Closed-form bounds for teropyrene in the Hubbard model

The molecule is C₃₆H₁₈, with the SMILES c1cc2ccc3c4ccc5c6ccc7cccc8ccc(c9ccc(c%10ccc(c1)c2c3%10)c4c59)c6c78. Its 36 carbons, numbered in that order, have one π orbital each, and the 45 bonds are 1–2–…–30, 31–32, 33–34, 35–36, 1–30, 3–31, 6–32, 7–33, 10–34, 11–35, 14–36, 18–36, 21–35, 22–34, 25–33, 26–32 and 29–31. The Hamiltonian is H = −t Σ hᵢⱼ + U Σ nᵢ↑nᵢ↓, where hᵢⱼ = Σσ (c†ᵢσ cⱼσ + h.c.) hops along a bond. Here t = 1 and U = 4, so energies are in units of t.

We bracket E₀, the lowest energy of this finite lattice model with 36 π electrons, from the bond graph and its spectrum. Working figures are rounded, while bounds come from interval arithmetic.

Bounds are rounded outwards (lower ones down, upper ones up), and working figures to the nearest. Gaps and percentages come from the printed bounds.

The graph is bipartite, with the 18 atoms 1, 3, 5, 7, 9, 11, 13, 15, 17, 19, 21, 23, 25, 27, 29, 32, 34 and 36 on one sublattice and 18 on the other, so by Lieb's theorem the ground state has spin 0. Its adjacency matrix A has no zero eigenvalues, and the eigenvalues are ±x, where y = x² solves y¹⁸ − 45y¹⁷ + 918y¹⁶ − … + 2916 = 0. So x = 2.68221, 2.53587, 2.30278, 2, 1.95630, 1.82709, 1.65377, 1.61803, 1.33826, 1.30278, 1 (five times), 0.80011, 0.61803 and 0.20906. Dropping the repulsion gives E₀ ≥ −2Σx ≥ −51.689.

At half filling the repulsion equals 2Σ(nᵢ − 1)². Give each atom all of its repulsion and half of each hop. Its d neighbours act as one orbital with hopping √d/2, so that star's lowest energy is 1 − √(1 + d). With 18 of degree 2 and 18 of degree 3, E₀ ≥ −18×0.7321 − 18×1.0000 = −31.1778.

Langer and Mattis's bound splits H − 36 by spin, into two copies of Tσ + Σsᵢ(nᵢσ − ½), where Tσ is one spin's hopping and sᵢ = 2nᵢ,−σ − 1 = ±1 is conserved. With s the diagonal matrix of those signs, each is at least −½tr√(A² + 1 − (As + sA)). Changing sign on one sublattice reverses only the last term, so by concavity it can be dropped:
E₀ ≥ 36 − tr√(A² + 1) ≈ 36 − 2(2.8626 + 2.7259 + 2.5105 + 2.2361 + 2.1971 + 2.0828 + 1.9326 + 1.9021 + 1.6706 + 1.6423 + 5×1.4142 + 1.2807 + 1.1756 + 1.0216) = −28.6230, and the certified bound is E₀ ≥ −28.624.

Counting closed walks avoids the eigenvalues. From tr A² = 90, Jensen's inequality gives E₀ ≥ 36 − 36√(5/2 + 1) ≥ −31.350. The graph has 45 bonds, 72 two-bond paths, 118 three-bond paths, 18 three-armed stars and 10 6-cycles, so tr A⁴ = 2×45 + 4×72 = 378 and tr A⁶ = 2×45 + 12×72 + 6×118 + 12×18 + 12×10 = 1998. The Gauss rule with these moments of y = x² has nodes at the roots of 17y² − 117y + 114, 1.175 and 5.707, with weights 25.475 and 10.525. It can only overestimate √(y + 1), whose fourth derivative is negative, so E₀ ≥ −28.828, which recovers 93% of the 2.726 that Jensen lost.

For upper bounds, let the two spins fill the negative levels of −A with opposite staggered potentials ±Δ. At Δ = 1.4, with ω = √(x² + Δ²), each eigenvalue ±x contributes −x²/ω to the hopping energy and Δ/ω to the total staggered moment.

x | eigenvalues | ω | x²/ω | Δ/ω
2.68221 | 2 | 3.02560 | 2.37779 | 0.46272
2.53587 | 2 | 2.89666 | 2.22002 | 0.48332
2.30278 | 2 | 2.69496 | 1.96767 | 0.51949
2.00000 | 2 | 2.44131 | 1.63846 | 0.57346
1.95630 | 2 | 2.40564 | 1.59089 | 0.58197
1.82709 | 2 | 2.30179 | 1.45029 | 0.60822
1.65377 | 2 | 2.16678 | 1.26222 | 0.64612
1.61803 | 2 | 2.13963 | 1.22359 | 0.65432
1.33826 | 2 | 1.93673 | 0.92472 | 0.72287
1.30278 | 2 | 1.91239 | 0.88749 | 0.73207
1.00000 | 10 | 1.72047 | 0.58124 | 0.81373
0.80011 | 2 | 1.61251 | 0.39701 | 0.86821
0.61803 | 2 | 1.53035 | 0.24959 | 0.91482
0.20906 | 2 | 1.41552 | 0.03088 | 0.98904

The hopping energy is −38.25364, and the moment per atom is m = 0.712516. Each atom's double occupancy is (1 − mᵢ²)/4, and uneven moments only lower the total, so this spin-density wave's repulsion is at most 36(1 − m²) ≈ 17.72355, and E₀ ≤ −20.530. A self-consistent unrestricted determinant reaches −20.588, with |n↑ − n↓| = 0.77 (2, 4, 13, 15, 17, 19, 28, 30), 0.76 (1, 5, 8, 9, 12, 16, 20, 23, 24, 27), 0.68 (6, 7, 10, 11, 21, 22, 25, 26) and 0.67 (3, 14, 18, 29, 31, 32, 33, 34, 35, 36) on the atoms in brackets.

The free determinant Φ can also be mixed with Σ(nᵢ↑ − ½)(nᵢ↓ − ½)Φ. Φ's bond orders pᵢⱼ = (sign A)ᵢⱼ are 0.670 (1–2), 0.585 (2–3), 0.514 (3–4), 0.524 (3–31), 0.753 (4–5), 0.540 (5–6), 0.507 (6–7), 0.525 (6–32), 0.548 (7–8), 0.526 (7–33), 0.736 (8–9), 0.536 (31–32) and 0.535 (33–34) up to symmetry. Before rounding, they have Σp⁴ = 5.6463 over all pairs and Σp³ = 9.0552 over bonds. By Wick's theorem the new state has norm² v = (36 + 2×5.6463)/16 = 2.9558, and lies (51.6886 + 2×9.0552)/(4v) = 5.9036 above Φ. This two-state mixture has about −15.6886 + 2.9518 − √(2.9518² + 16v), and gives E₀ ≤ −20.220.

A product of singlets puts the six-electron ground state on the hexagons {1, 2, 3, 29, 30, 31}, {6, 7, 25, 26, 32, 33}, {10, 11, 21, 22, 34, 35} and {14, 15, 16, 17, 18, 36} (at most −3.6687 each) and the two-electron one on 4–5, 8–9, 12–13, 19–20, 23–24 and 27–28 (2 − √8 = −0.8284 each). The other 15 bonds average to zero, so E₀ ≤ −19.645.

With the unrestricted determinant, −28.624 ≤ E₀ ≤ −20.588, a gap of 39% of that state's binding energy from separate atoms. Redoing the closed-form constructions at other U, with Δ retuned (to 0, the free determinant, for U ≤ 1), gives:

U | E₀ ≥ | ≤ spin-density wave | ≤ two-state mixture | ≤ product of singlets | gap to the best of these
0.5 | −47.466 | −47.188 | −47.311 | −39.694 | 0.33%
1 | −43.746 | −42.688 | −43.152 | −35.773 | 1.4%
2 | −37.521 | −33.688 | −35.268 | −29.054 | 6.4%
8 | −18.721 | −10.967 | 9.197 | −11.025 | 70%
16 | −10.612 | −5.588 | 67.598 | −5.718 | 86%